An electron in a layer with an electric field: hypervirial bounds

In effective atomic units, H = −½ d²/dz² + ½z acts in the 1D continuum region 0 < z < 3, with ψ = 0 on both walls. The electric force is 0.5, towards the left wall. Use moments of the density to locate E, the lowest level, and its force on the wall at z = R = 3, meaning −∂E/∂R at fixed potential.

Bounds, including intermediate ones, are rounded outwards (lower ones down, upper ones up), and the e at which the search starts is rounded down. Gaps come from the printed numbers.

With z = 3x and e = 18E, u = ψ obeys −u″ + Qu = eu, where Q = 27x. Let ∫u² dx = 1 and w = u′(1)². For g(0) = 0, the commutator with g∂ + ∂g gives ⟨Dg⟩ = g(1)w, where Dg = ½g‴ + 2(e − Q)g′ − Q′g. So
  g = x: w = 2e − 81⟨x⟩
  g = x²: w = 4e⟨x⟩ − 135⟨x²⟩
  g = x³: w = 6e⟨x²⟩ + 3 − 189⟨x³⟩
  g = x⁴: w = 8e⟨x³⟩ + 12⟨x⟩ − 243⟨x⁴⟩
  g = x⁵: w = 10e⟨x⁴⟩ + 30⟨x²⟩ − 297⟨x⁵⟩
  g = x⁶: w = 12e⟨x⁵⟩ + 60⟨x³⟩ − 351⟨x⁶⟩
  g = x⁷: w = 14e⟨x⁶⟩ + 105⟨x⁴⟩ − 405⟨x⁷⟩
  g = x⁸: w = 16e⟨x⁷⟩ + 168⟨x⁵⟩ − 459⟨x⁸⟩
If Dg > 0 inside and g(1) ≤ 0, the two sides have opposite signs, so no level has that e. Dg is linear in e, so checking two energies excludes all between. The windows below are placed knowing the levels, from local-energy bounds.

Since ½z ≥ 0, and the lowest level without it is at least 0.5483, E ≥ 0.5483. The search therefore starts at e = 9.

g = 2x − 10x² + 13x³ − 6x⁴ has g(1) = −1 and
  Dg = e(4 − 40x + 78x² − 48x³) + 39 − 234x + 1350x² − 2457x³ + 1458x⁴.
At e = 9 that is 75 − 594x + 2052x² − 2889x³ + 1458x⁴, which stays above 15 on 0 < x < 1, coming closest near x = 0.27.
At e = 15 that is 99 − 834x + 2520x² − 3177x³ + 1458x⁴, which stays above 1.3 on 0 < x < 1, coming closest near x = 0.33.
This excludes 9 ≤ e ≤ 15.

g = x − 2x² − 7x³ + 23x⁴ − 23x⁵ + 8x⁶ has g(1) = 0 and
  Dg = e(2 − 8x − 42x² + 184x³ − 230x⁴ + 96x⁵) − 21 + 195x − 420x² + 1803x³ − 5589x⁴ + 6831x⁵ − 2808x⁶.
At e = 15 that is 9 + 75x − 1050x² + 4563x³ − 9039x⁴ + 8271x⁵ − 2808x⁶, which stays above 1.4 on 0 < x < 1, coming closest near x = 0.68.
At e = 19 that is 17 + 43x − 1218x² + 5299x³ − 9959x⁴ + 8655x⁵ − 2808x⁶, which stays above 0.2 on 0 < x < 1, coming closest near x = 0.62.
This excludes 15 ≤ e ≤ 19.

g = −11x² + 53x³ − 55x⁴ − 82x⁵ + 211x⁶ − 156x⁷ + 40x⁸ has g(1) = 0 and
  Dg = e(−44x + 318x² − 440x³ − 820x⁴ + 2532x⁵ − 2184x⁶ + 640x⁷) + 159 − 660x − 975x² + 2643x³ − 3015x⁴ + 31074x⁵ − 74061x⁶ + 63180x⁷ − 18360x⁸.
At e = 30 that is 159 − 1980x + 8565x² − 10557x³ − 27615x⁴ + 107034x⁵ − 139581x⁶ + 82380x⁷ − 18360x⁸, which stays above 0.42 on 0 < x < 1, coming closest near x = 0.50.
At e = 36 that is 159 − 2244x + 10473x² − 13197x³ − 32535x⁴ + 122226x⁵ − 152685x⁶ + 86220x⁷ − 18360x⁸, which stays above 1.2 on 0 < x < 1, coming closest near x = 0.63.
This excludes 30 ≤ e ≤ 36.

Local-energy bounds show that the lowest level is the only one between e = 19 and 30, with the next Δ ≈ 30.6 higher. For each degree of g, linear programs extend chains of excluded windows inwards from those two values until the steps become small, each aimed part of the way to the known level and checked exactly. On what is left, any g with g(1) = 1 puts w between the extremes of Dg.
degree | new windows | e ≥ | e ≤ | gap/Δ | w ≥ | w ≤ | seconds
4 | 0 | 19 | 30 | 0.36 | 0 | 21 | 0.05
6 | 6 | 20.6 | 28.2 | 0.25 | 6.7 | 16.8 | 0.1
8 | 11 | 21.7 | 23.1 | 0.046 | 8.3 | 10.0 | 0.3
10 | 14 | 22.53 | 22.68 | 0.0049 | 9.27 | 9.44 | 0.4
12 | 14 | 22.5788 | 22.5831 | 1.4e-4 | 9.3244 | 9.3295 | 0.5
14 | 14 | 22.58095 | 22.58123 | 9.2e-6 | 9.32697 | 9.32732 | 0.6
The best of these give 1.254497 ≤ E ≤ 1.254513, and the force w/(2R³) = w/54 lies between 0.1727216 and 0.1727282.

The eigenfunction has e ≈ 22.581, ⟨x⟩ ≈ 0.4424 and ⟨x²⟩ ≈ 0.2269 (uncertified), so the first relation reads w ≈ 45.162 − 35.834 ≈ 9.33.